An off-centre donor in a flat parabolic wire

The confinement has ω_x = 0.5. In effective atomic units and without spin, H = ½p² + 0.125(x − 2)² − 1/r. Enclose E, the second level with even parity under y → −y, in the 2D continuum.

Bounds, including intermediate ones, are rounded outwards (lower ones down, upper ones up). Gaps and percentages come from the printed numbers.

Expanded, H = H₀ − 1/r with H₀ = ½p² + 0.125x² − ½x + 0.5. Its normal modes have Ω = 0.5 along x, and motion along y is free. So its spectrum in the sector starts at E₀ = 0.25.

Dropping the harmonic terms leaves the Coulomb level n = 3/2, so E ≥ −2/9. Giving 0.42p² to the attraction puts its level n = 3/2 at −(2/9)/0.84. Then H₀ − 0.42p² starts at 0.25·√0.16 ≥ 0.1000. Together, E ≥ −0.1646.

To prove E ≥ ε, show that H − ε has at most one negative eigenvalue. For a share t of the kinetic energy, write H − ε = [t(p² + λ²)/2 − 1/r] + W. The bracket is diagonal in the Sturmians, which are Coulomb functions with the common exponent λ and ⟨1/r⟩ = 1. Its entries are tλn − 1, with n = radial nodes + |m| + ½, so only the first few are negative. If W ≥ 0, then W ≥ WP(PWP)⁻¹PW for any projector P (Aronszajn), and with P on a few Sturmians that leaves a finite matrix.

Now P takes all Sturmians with n ≤ N. The upper bound is Rayleigh–Ritz's in the same shells, with its own λ, and both are checked in interval arithmetic.
N | functions | λ | t | lower | upper | gap/binding | seconds, given λ
3/2 | 3 | 1.2 | 0.41 | −0.104 | 0.04 | 0.46 | 0.02
5/2 | 6 | 1.3 | 0.336 | −0.081 | −0.028 | 0.17 | 0.01
9/2 | 15 | 1.3 | 0.324 | −0.0694 | −0.0583 | 0.035 | 0.02
13/2 | 28 | 1.5 | 0.25 | −0.0652 | −0.06243 | 0.0088 | 0.02
19/2 | 55 | 2 | 0.147 | −0.06372 | −0.06328 | 0.0014 | 0.04
27/2 | 105 | 2 | 0.147 | −0.0634237 | −0.0634112 | 4.0e-5 | 0.06
39/2 | 210 | 2 | 0.147 | −0.06341479 | −0.06341457 | 7.0e-7 | 0.2
The binding energy obeys 0.31341457 ≤ E₀ − E ≤ 0.31341479, and relative gaps use its lower end. The earlier lower bounds fall short of the best upper one by 51% (free atom) and 32% (shared kinetic energy).

Keeping only the lowest angular momenta, at N = 27/2 and the same λ, with t searched afresh:
max abs(m) | its weight in ψ at N = 39/2 (uncertified) | lower | upper
0 | 0.4794 | −0.40 | 0.72
1 | 0.4701 | −0.18 | −0.012
2 | 0.0221 | −0.0729 | −0.047
3 | 0.0220 | −0.0725 | −0.0554
4 | 0.0040 | −0.0655 | −0.0612

The best Ritz function's moments (uncertified) are ⟨1/r⟩ ≈ 0.565, ⟨x²⟩ ≈ 4.73, ⟨y²⟩ ≈ 3.76 and ⟨x⟩ ≈ 1.95.

Other levels, bounded the same way:
sector | level | lower | upper | level − E ≥ | ≤
odd in y | 1 | 0.03822 | 0.03823 | 0.10163 | 0.10165
even in y | 1 | −1.49558 | −1.49551 | −1.43217 | −1.43209

Varying the offset, which leaves E₀ the same:
offset | binding at least | at most
0.2 | 0.23408 | 0.23409
1.2 | 0.29706 | 0.29709
2 | 0.31341 | 0.31342
2.6 | 0.29378 | 0.29379
So the binding energy isn't monotonic in it.